Three-index conditions on a few orbitals: H₂AsBH, (5e, 5o)

The model geometry is C1, with these bond lengths in Å: B–As 1.97; B–H1 1.20; As–H2 1.51; As–H3 1.52. Angles: H2–As–B 100°, H3–As–B 101°, H1–B–As 131°. Dihedrals: H2–As–B–H1 149°, H3–As–B–H1 51°. H is the Coulomb Hamiltonian of 5 electrons in the 5 natural orbitals of a doublet CASSCF/cc-pVDZ solution, with 18 inner orbitals kept full. This finite model is defined by its integrals in double precision, and its lower bounds say nothing about the continuum.

Orbitals (main atomic weights):
1: σ(B–As); As 4p 51%, B 2p 15%, As 4s 13%
2: σ(B–As); As 4p 65%, B 2p 15%
3: on B; B 2p 77%, B 2s 18%
4: σ*(B–As); B 2p 42%, As 4p 26%, non-valence 17%
5: σ*(B–As); B 2p 38%, As 4p 18%, non-valence 31%

The determinant Φ with occupations |22100⟩ and unpaired spins up lies at −2260.5130 hartree. E is H's lowest doublet eigenvalue, in millihartree (mEh) from there, and −E will be called the correlation energy. On which orbitals must T1 and T2′ be imposed to mend the DQG lower bound?

Energy bounds are rounded outwards (lower ones down, upper ones up). The gaps and percentages that follow come from the printed numbers.

⟨H⟩ is linear in the one- and two-electron density matrices (the moments), so its minimum under conditions that every state obeys is a lower bound, here certified in interval arithmetic. The minimizing moments are called the optimum. With annihilators a, occupations n = a†a and their total N, ⟨B†B⟩ ≥ 0 for any linear combination B of monomials aa (D), a†a† (Q) or a†a (G). For aaa (T1) or a†aa (T2), the three-electron terms cancel in ⟨B†B + BB†⟩ ≥ 0. T2′ is ⟨B†B + CC†⟩ ≥ 0, where C is of type a†aa and B adds single annihilators to it. With S_z = S = 1/2, the sum rules are ⟨X(N↑ − 3)⟩ = ⟨X(N↓ − 2)⟩ = ⟨XS₊⟩ = 0 for X = 1 or a†a.

Full CI (75 doublet functions) gives a state Ψ with the leading weights |22100⟩ 0.973, |20120⟩ 0.012, |11111⟩ 0.0064, |20102⟩ 0.0024, |02102⟩ 0.0022, |02120⟩ 0.00091 and occupations 1.986, 1.962, 1.000, 0.035, 0.018. Ψ proves E ≤ −27.2322 and is numerically exact, so a lower bound's gap to that is its own slack. DQG gives E ≥ −28.436 in 0.1 s, a gap of 1.2038 mEh, or 4.4% of the correlation energy.

Restricted to k orbitals, T1 and T2′ are matrices with one row for each operator, or C(2k,3) + 2k C(2k,2) + 2k rows. The DQG optimum, with (uncertified) occupations 1.983, 1.961, 1.000, 0.037, 0.019, violates them by over 10⁻⁵ on 4 of the 10 pairs, 10 of the 10 triples and 5 of the 5 quadruples of orbitals. An eigenvalue is the least value of a condition's mean square over B with coefficients of norm 1. Each line below adds the conditions on one of the most violated sets to DQG, or on all sets of a size at once, as separate matrices.
orbitals | rows | lowest eigenvalue | E ≥ | DQG gap closed
{4,5} | 32 | −0.00069 | −28.431 | 0.4%
{1,2} | 32 | −0.00069 | −28.430 | 0.5%
{1,4,5} | 116 | −0.0016 | −28.311 | 10%
{1,2,5} | 116 | −0.0015 | −28.274 | 13%
{1,2,4} | 116 | −0.0014 | −28.382 | 4.5%
{1,2,4,5} | 288 | −0.0036 | −27.713 | 60%
{2,3,4,5} | 288 | −0.0025 | −28.025 | 34%
{1,3,4,5} | 288 | −0.0024 | −28.082 | 29%
{1,2,3,5} | 288 | −0.0019 | −28.046 | 32%
all pairs | 320 | – | −28.425 | 0.9%
all triples | 1160 | – | −28.151 | 24%
all quadruples | 1440 | – | −27.518 | 76%

Now grow the best of those quadruples, 1, 2 [σ(B–As)] and 4, 5 [σ*(B–As)], by adding each time the orbital that exposes the lowest eigenvalue. The DQG optimum violates T1 on the set. Take B₁ = a₅↑a₁↓a₁↑ and B₂ = a₄↑a₂↓a₁↑ (braces are anticommutators).
rounded mean of | Ψ | DQG
{B₁†, B₁} = n₁↑n₁↓n₅↑ + (1−n₁↑)(1−n₁↓)(1−n₅↑) = 1 − n₁↑ − n₁↓ − n₅↑ + n₁↑n₁↓ + n₁↑n₅↑ + n₁↓n₅↑ | 0.0037 | 0.0021
{B₂†, B₂} = n₁↑n₂↓n₄↑ + (1−n₁↑)(1−n₂↓)(1−n₄↑) | 0.0027 | 0.0019
{B₁†, B₂} = [n₁↑ + (1−n₁↑)]a†₁↓a†₅↑a₄↑a₂↓ = a†₁↓a†₅↑a₄↑a₂↓ | −0.0025 | −0.0030
In the last column the cross term's size exceeds the Cauchy–Schwarz limit √(0.0021×0.0019) = 0.0020. For B = B₁ + B₂, ⟨B†B + BB†⟩ = 0.0021 + 0.0019 − 2×0.0030 = −0.0020, against 0.0014 in Ψ.
The DQG optimum violates T2′ on the set. Take B₁ = a†₂↓a₅↓a₁↓ and B₂ = a†₅↑a₅↓a₄↑.
rounded mean of | Ψ | DQG
{B₁†, B₁} = n₁↓(1−n₂↓)n₅↓ + (1−n₁↓)n₂↓(1−n₅↓) = n₂↓ − n₁↓n₂↓ + n₁↓n₅↓ − n₂↓n₅↓ | 0.0041 | 0.0028
{B₂†, B₂} = n₄↑(1−n₅↑)n₅↓ + (1−n₄↑)n₅↑(1−n₅↓) | 0.0032 | 0.0016
{B₁†, B₂} = [n₅↓ + (1−n₅↓)]a†₁↓a†₅↑a₄↑a₂↓ = a†₁↓a†₅↑a₄↑a₂↓ | −0.0025 | −0.0030
In the last column the cross term's size exceeds the Cauchy–Schwarz limit √(0.0028×0.0016) = 0.0021. For B = B₁ + B₂, ⟨B†B + BB†⟩ = 0.0028 + 0.0016 − 2×0.0030 = −0.0016, against 0.0023 in Ψ. With 288 rows on {1,2,4,5} (0.3 s), E ≥ −27.713: 60% of the DQG gap is closed.

Orbital 3 [on B] comes last. The previous optimum violates T1 on the enlarged set. Take B₁ = a₄↑a₃↓a₁↑ and B₂ = a₅↑a₃↓a₃↑.
rounded mean of | Ψ | optimum
{B₁†, B₁} = n₁↑n₃↓n₄↑ + (1−n₁↑)(1−n₃↓)(1−n₄↑) = 1 − n₁↑ − n₃↓ − n₄↑ + n₁↑n₃↓ + n₁↑n₄↑ + n₃↓n₄↑ | 0.00429 | 0.00450
{B₂†, B₂} = n₃↑n₃↓n₅↑ + (1−n₃↑)(1−n₃↓)(1−n₅↑) | 0.00041 | 0.00014
{B₁†, B₂} = [n₃↓ + (1−n₃↓)]a†₁↑a†₄↑a₅↑a₃↑ = a†₁↑a†₄↑a₅↑a₃↑ | 0.00085 | 0.00106
In the last column the cross term's size exceeds the Cauchy–Schwarz limit √(0.00450×0.00014) = 0.00079. For B = B₁ − 4B₂, ⟨B†B + BB†⟩ = 0.00450 + 16×0.00014 − 8×0.00106 = −0.00174, against 0.00405 in Ψ.
The previous optimum violates T2′ on the enlarged set. Take B₁ = a†₃↑a₄↓a₃↓, B₂ = a†₅↑a₄↓a₁↓, B₃ = a†₄↑a₃↓a₂↓ and B₄ = a†₄↑a₄↓a₂↓, with {B₂†, B₃} = 0.
rounded mean of | Ψ | optimum
{B₁†, B₁} = (1−n₃↑)n₃↓n₄↓ + n₃↑(1−n₃↓)(1−n₄↓) = n₃↑ − n₃↑n₃↓ − n₃↑n₄↓ + n₃↓n₄↓ | 0.98168 | 0.98137
{B₂†, B₂} = n₁↓n₄↓(1−n₅↑) + (1−n₁↓)(1−n₄↓)n₅↑ | 0.01473 | 0.01481
{B₃†, B₃} = n₂↓n₃↓(1−n₄↑) + (1−n₂↓)(1−n₃↓)n₄↑ | 0.01270 | 0.01282
{B₄†, B₄} = n₂↓(1−n₄↑)n₄↓ + (1−n₂↓)n₄↑(1−n₄↓) | 0.00121 | 0.00114
{B₁†, B₂} = −[n₄↓ + (1−n₄↓)]a†₃↓a†₅↑a₃↑a₁↓ = −a†₃↓a†₅↑a₃↑a₁↓ | −0.01212 | −0.02054
{B₁†, B₃} = −[n₃↓ + (1−n₃↓)]a†₄↑a†₄↓a₃↑a₂↓ = −a†₄↑a†₄↓a₃↑a₂↓ | 0.01157 | 0.00884
{B₁†, B₄} = −[n₄↓ + (1−n₄↓)]a†₃↓a†₄↑a₃↑a₂↓ = −a†₃↓a†₄↑a₃↑a₂↓ | −0.02054 | −0.02419
{B₂†, B₄} = −[n₄↓ + (1−n₄↓)]a†₁↓a†₄↑a₅↑a₂↓ = −a†₁↓a†₄↑a₅↑a₂↓ | −0.00155 | −0.00146
{B₃†, B₄} = [n₂↓(1−n₄↑) − (1−n₂↓)n₄↑]a†₃↓a₄↓ = (n₂↓ − n₄↑)a†₃↓a₄↓ | 0.00199 | 0.00246
For B = B₁ + 4B₂ − 5B₃ + 26B₄, the last column gives ⟨B†B + BB†⟩ = 0.98137 + 16×0.01481 + 25×0.01282 + 676×0.00114 − 8×0.02054 − 10×0.00884 − 52×0.02419 − 208×0.00146 − 260×0.00246 = −0.14441, against 0.23228 in Ψ. With 580 rows on {1,2,3,4,5} (1.5 s), E ≥ −27.2330: 99.9% of the DQG gap is closed, and 0.0008 mEh (0.0029% of the correlation energy) is left.

Leaving one orbital out loses part of the full gain, from DQG to T1 and T2′ on all orbitals:
orbital | occupation in Ψ | E ≥ | share of the full gain lost
1 [σ(B–As)] | 1.986 | −28.025 | 66%
2 [σ(B–As)] | 1.962 | −28.082 | 71%
3 [on B] | 1.000 | −27.713 | 40%
4 [σ*(B–As)] | 0.035 | −28.046 | 68%
5 [σ*(B–As)] | 0.018 | −28.145 | 76%

So 4 of the 5 orbitals, with 50% of the rows, bring 60% of what all 5 gain.